Two-electron density-matrix bounds for CuF₄⁻, (10e, 7o)

The model geometry is planar D4h, with these bond lengths in Å: each Cu–F 1.73. H is the Coulomb Hamiltonian of 10 electrons in the 7 natural orbitals of a ¹Ag CASSCF/cc-pVDZ solution, with 28 inner orbitals (8 ag, 1 b₁g, 1 b₂g, 2 b₃g, 6 b₁u, 6 b₂u, 4 b₃u) kept full. This finite model is defined by its integrals in double precision, and its lower bounds say nothing about the continuum.

Orbitals (D2h labels; main atomic weights; outer means beyond the valence shells):
1 (b₃g), 2 (b₁g), 3 (b₂g), 4 (ag): Cu 3d
5 (ag): σ(Cu–F); F 2p 62%, Cu 3d 38%
6 (ag): σ*(Cu–F); Cu 3d 59%, F 2p 36%
7 (ag): outer Cu d

The determinant Φ with occupations |2222200⟩ lies at −2036.7732 hartree. E is H's lowest singlet eigenvalue, in millihartree (mEh) from there, and −E will be called the correlation energy. How closely does each positivity condition bound E, and what does it forbid?

Energy bounds are rounded outwards (lower ones down, upper ones up). The gaps and percentages that follow come from the printed numbers, and are rounded down where marked ≥.

⟨H⟩ is linear in the one- and two-electron density matrices (the moments), so its minimum under conditions that every state obeys is a lower bound, here certified in interval arithmetic. The minimizing moments are called the optimum. With annihilators a, occupations n = a†a and their total N, ⟨B†B⟩ ≥ 0 for any linear combination B of monomials aa (D), a†a† (Q) or a†a (G). For aaa (T1) or a†aa (T2), the three-electron terms cancel in ⟨B†B + BB†⟩ ≥ 0. The moments are spin-invariant, and obey the sum rules ⟨X(N − 10)⟩ = ⟨XS_z⟩ = 0 for X = 1 or a†a. So the 10 electrons form 15 singlet and 30 triplet pairs, and the 4 holes 3 and 3. The 215 distinct moments fill blocks of these sizes.
operators | Ag | B₁g | B₂g | B₃g
D, Q, spin 0 | 13 | 5 | 5 | 5
D, Q, spin 1 | 6 | 5 | 5 | 5
G, spin 0 | 19 | 10 | 10 | 10
G, spin 1 | 19 | 10 | 10 | 10
T1, spin 1/2 | 34 | 26 | 26 | 26
T1, spin 3/2 | 5 | 10 | 10 | 10
T2, spin 1/2 | 106 | 79 | 79 | 79
T2, spin 3/2 | 39 | 36 | 36 | 36

H couples Φ by V = 190 mEh to a function with occupations |2222020⟩ that lies Δ = 971 above it, so those two alone reach about Δ/2 − √(V² + Δ²/4) = −36. Full CI (61 ¹Ag functions) gives a state Ψ with the leading weights |2222200⟩ 0.947, |2222020⟩ 0.028, |2221111⟩ 0.0074, |2220220⟩ 0.0057, |2202220⟩ 0.0040, |2022220⟩ 0.0040 and occupations 1.999, 1.992, 1.992, 1.975, 1.935, 0.093, 0.014. Ψ proves E ≤ −69.7388 and is numerically exact, so a lower bound's gap to that is its own slack. Among cheaper upper bounds, CISD (24 functions) gives −67.0 and CISDT (44 functions) gives −68.81.

In the ladder, Pauli caps each spin orbital at one electron. An eigenvalue is the least value of a condition's mean square over B with coefficients of norm 1, and the last column has those below −10⁻⁵ of the next two conditions, at each optimum.
conditions | E ≥ | gap | gap over −E | seconds | eigenvalues
D | −7167 | 7097.2612 | 10177% | 0.04 | Q −4.0, G −20
D+Pauli | −3082 | 3012.2612 | 4319% | 0.04 | Q −1.0, G −7.7
DQ | −203.3 | 133.5612 | 192% | 0.05 | G −0.31, T1 −0.13
DG | −115.1 | 45.3612 | 65% | 0.08 | Q −0.30, T1 −0.29
DQG | −71.81 | 2.0712 | 3.0% | 0.1 | T1 −0.0030, T2 −0.0041
DQG+T1 | −70.522 | 0.7832 | 1.1% | 0.2 | T2 −0.00093
DQG+T2 | −69.7973 | 0.0585 | 0.084% | 0.9 | –
DQG+T1+T2 | −69.7973 | 0.0585 | 0.084% | 1.0 | –

D alone lets orbital 4 [Cu 3d] hold 4.20 electrons, and Pauli closes 58% of the D gap.

The D+Pauli optimum violates Q, for example on orbital 1 [Cu 3d]. For B = a†₁↑a†₁↓, B†B = (1−n₁↑)(1−n₁↓) = 1 − n₁↑ − n₁↓ + n₁↑n₁↓ has the mean 0.001 in Ψ, but −0.997 in that optimum. In all, Q closes 96% of the D+Pauli gap. Imposing this inequality alone gives E ≥ −3068, or 0.5% of the gain from Q.

The DQ optimum violates G, for example on orbitals 4 [Cu 3d], 5 [σ(Cu–F)], 6 [σ*(Cu–F)] and 7 [outer Cu d]. Take B₁ = a†₇↓a₄↓, B₂ = a†₆↓a₅↓ and B₃ = a†₄↑a₇↑.
rounded mean of | Ψ | DQ
B₁†B₁ = n₄↓(1−n₇↓) = n₄↓ − n₄↓n₇↓ | 0.987 | 0.940
B₂†B₂ = n₅↓(1−n₆↓) = n₅↓ − n₅↓n₆↓ | 0.953 | 0.927
B₃†B₃ = (1−n₄↑)n₇↑ = n₇↑ − n₄↑n₇↑ | 0.007 | 0.054
B₁†B₂ = a†₄↓a₇↓a†₆↓a₅↓ = −a†₄↓a†₆↓a₇↓a₅↓ | 0.010 | −0.002
B₁†B₃ = a†₄↓a₇↓a†₄↑a₇↑ = a†₄↑a†₄↓a₇↓a₇↑ | −0.051 | −0.224
B₂†B₃ = a†₅↓a₆↓a†₄↑a₇↑ = −a†₄↑a†₅↓a₇↑a₆↓ | −0.046 | −0.223
For B = B₁ + B₂ + 3B₃, the last column gives ⟨B†B⟩ = 0.940 + 0.927 + 9×0.054 − 2×0.002 − 6×0.224 − 6×0.223 = −0.333, against 1.441 in Ψ. In all, G closes 98% of the DQ gap. Imposing this 3×3 block alone gives E ≥ −173.8, or 22% of the gain from G. All of G on these 4 orbitals gives E ≥ −73.12, or 99.0% of that gain.

The DG optimum violates Q, for example on orbitals 1 [Cu 3d] and 6 [σ*(Cu–F)]. Take B₁ = a†₆↑a†₆↓ and B₂ = a†₁↑a†₁↓.
rounded mean of | Ψ | DG
B₁†B₁ = (1−n₆↑)(1−n₆↓) = 1 − n₆↑ − n₆↓ + n₆↑n₆↓ | 0.950 | 0.750
B₂†B₂ = (1−n₁↑)(1−n₁↓) = 1 − n₁↑ − n₁↓ + n₁↑n₁↓ | 0.001 | 0.001
B₁†B₂ = a₆↓a₆↑a†₁↑a†₁↓ = a†₁↑a†₁↓a₆↓a₆↑ | −0.023 | −0.232
In the last column the cross term's size exceeds the Cauchy–Schwarz limit √(0.750×0.001) = 0.027. For B = B₁ + 3B₂, ⟨B†B⟩ = 0.750 + 9×0.001 − 6×0.232 = −0.633, against 0.821 in Ψ. In all, Q closes 95% of the DG gap. Imposing this 2×2 block alone gives E ≥ −112.9, or 5.1% of the gain from Q. All of Q on these 2 orbitals gives E ≥ −112.8, or 5.3% of that gain.

The DQG optimum violates T1, for example on orbitals 4 [Cu 3d], 5 [σ(Cu–F)], 6 [σ*(Cu–F)] and 7 [outer Cu d]. Take B₁ = a₅↓a₅↑a₄↑, B₂ = a₇↓a₇↑a₄↑ and B₃ = a₇↑a₆↑a₅↓ (braces are anticommutators).
rounded mean of | Ψ | DQG
{B₁†, B₁} = n₄↑n₅↑n₅↓ + (1−n₄↑)(1−n₅↑)(1−n₅↓) = 1 − n₄↑ − n₅↑ − n₅↓ + n₄↑n₅↑ + n₄↑n₅↓ + n₅↑n₅↓ | 0.9564 | 0.9576
{B₂†, B₂} = n₄↑n₇↑n₇↓ + (1−n₄↑)(1−n₇↑)(1−n₇↓) | 0.0057 | 0.0053
{B₃†, B₃} = n₅↓n₆↑n₇↑ + (1−n₅↓)(1−n₆↑)(1−n₇↑) | 0.0031 | 0.0016
{B₁†, B₂} = [n₄↑ + (1−n₄↑)]a†₅↑a†₅↓a₇↓a₇↑ = a†₅↑a†₅↓a₇↓a₇↑ | −0.0027 | 0.0024
{B₁†, B₃} = [n₅↓ + (1−n₅↓)]a†₄↑a†₅↑a₇↑a₆↑ = a†₄↑a†₅↑a₇↑a₆↑ | 0.0385 | 0.0376
{B₂†, B₃} = −[n₇↑ + (1−n₇↑)]a†₄↑a†₇↓a₆↑a₅↓ = −a†₄↑a†₇↓a₆↑a₅↓ | −0.0030 | −0.0031
For B = B₁ − 7B₂ − 15B₃, the last column gives ⟨B†B + BB†⟩ = 0.9576 + 49×0.0053 + 225×0.0016 − 14×0.0024 − 30×0.0376 − 210×0.0031 = −0.2353, against 0.1860 in Ψ. In all, T1 closes 62% of the DQG gap. Imposing this 3×3 block alone gives E ≥ −71.305, or 39% of the gain from T1. All of T1 on these 4 orbitals gives E ≥ −70.759, or 82% of that gain.

The DQG optimum violates T2, for example on orbitals 4 [Cu 3d], 5 [σ(Cu–F)], 6 [σ*(Cu–F)] and 7 [outer Cu d]. Take B₁ = a†₆↓a₇↑a₅↑ and B₂ = a†₅↓a₅↑a₄↑.
rounded mean of | Ψ | DQG
{B₁†, B₁} = n₅↑(1−n₆↓)n₇↑ + (1−n₅↑)n₆↓(1−n₇↑) = n₆↓ − n₅↑n₆↓ + n₅↑n₇↑ − n₆↓n₇↑ | 0.0304 | 0.0322
{B₂†, B₂} = n₄↑n₅↑(1−n₅↓) + (1−n₄↑)(1−n₅↑)n₅↓ | 0.0031 | 0.0015
{B₁†, B₂} = −[n₅↑ + (1−n₅↑)]a†₅↓a†₇↑a₆↓a₄↑ = −a†₅↓a†₇↑a₆↓a₄↑ | 0.0083 | 0.0090
In the last column the cross term's size exceeds the Cauchy–Schwarz limit √(0.0322×0.0015) = 0.0069. For B = B₁ − 3B₂, ⟨B†B + BB†⟩ = 0.0322 + 9×0.0015 − 6×0.0090 = −0.0083, against 0.0085 in Ψ. In all, T2 closes 97% of the DQG gap. Imposing this 2×2 block alone gives E ≥ −71.544, or 13% of the gain from T2. All of T2 on these 4 orbitals gives E ≥ −70.074, or 86% of that gain.

The DQG+T1 optimum violates T2, for example on orbitals 4 [Cu 3d], 5 [σ(Cu–F)] and 7 [outer Cu d]. Take B₁ = a†₅↓a₅↑a₄↑ and B₂ = a†₇↓a₇↑a₄↑.
rounded mean of | Ψ | DQG+T1
{B₁†, B₁} = n₄↑n₅↑(1−n₅↓) + (1−n₄↑)(1−n₅↑)n₅↓ = n₅↓ + n₄↑n₅↑ − n₄↑n₅↓ − n₅↑n₅↓ | 0.00306 | 0.00298
{B₂†, B₂} = n₄↑n₇↑(1−n₇↓) + (1−n₄↑)(1−n₇↑)n₇↓ | 0.00012 | −0.00001
{B₁†, B₂} = [n₄↑ + (1−n₄↑)]a†₅↑a†₇↓a₇↑a₅↓ = a†₅↑a†₇↓a₇↑a₅↓ | 0.00058 | 0.00058
The last column's −0.00001 for B₂ is already impossible, and the cross term makes it worse. For B = B₁ − 4B₂, ⟨B†B + BB†⟩ = 0.00298 − 16×0.00001 − 8×0.00058 = −0.00182, against 0.00034 in Ψ. In all, T2 closes 93% of the DQG+T1 gap. Imposing this 2×2 block alone gives E ≥ −70.488, or 4.7% of the gain from T2. All of T2 on these 3 orbitals gives E ≥ −70.450, or 9.9% of that gain.

The optima's moments, here and above, are uncertified. In this selection, n with no arrow counts both spins, and S is an orbital's spin.
rounded mean of | Ψ | DQG+T1+T2 | DQG+T1 | DQG | DQ
n₁ | 1.999 | 1.999 | 1.999 | 1.999 | 1.999
n₂, n₃ | 1.992 | 1.992 | 1.991 | 1.992 | 1.993
n₄ | 1.975 | 1.975 | 1.975 | 1.975 | 1.880
n₅ | 1.935 | 1.935 | 1.934 | 1.931 | 1.882
n₆ | 0.093 | 0.093 | 0.095 | 0.096 | 0.145
n₇ | 0.014 | 0.014 | 0.014 | 0.015 | 0.108
a†₆↑a†₆↓a₅↓a₅↑ | −0.163 | −0.163 | −0.165 | −0.170 | −0.218
a†₆↑a†₆↓a₄↓a₄↑ | −0.073 | −0.073 | −0.069 | −0.066 | −0.046
a†₆↑a†₆↓a₂↓a₂↑ | −0.061 | −0.062 | −0.063 | −0.062 | −0.069
S₄·S₇ | −0.006 | −0.006 | −0.006 | −0.006 | −0.005
S₅·S₆ | −0.005 | −0.005 | −0.005 | −0.004 | −0.010

So −69.7973 ≤ E ≤ −69.7388. CISD provably holds at least 67.0/71.81 ≥ 93.3% of the correlation energy by DQG, and 67.0/69.7973 ≥ 95.9% by DQG+T1+T2.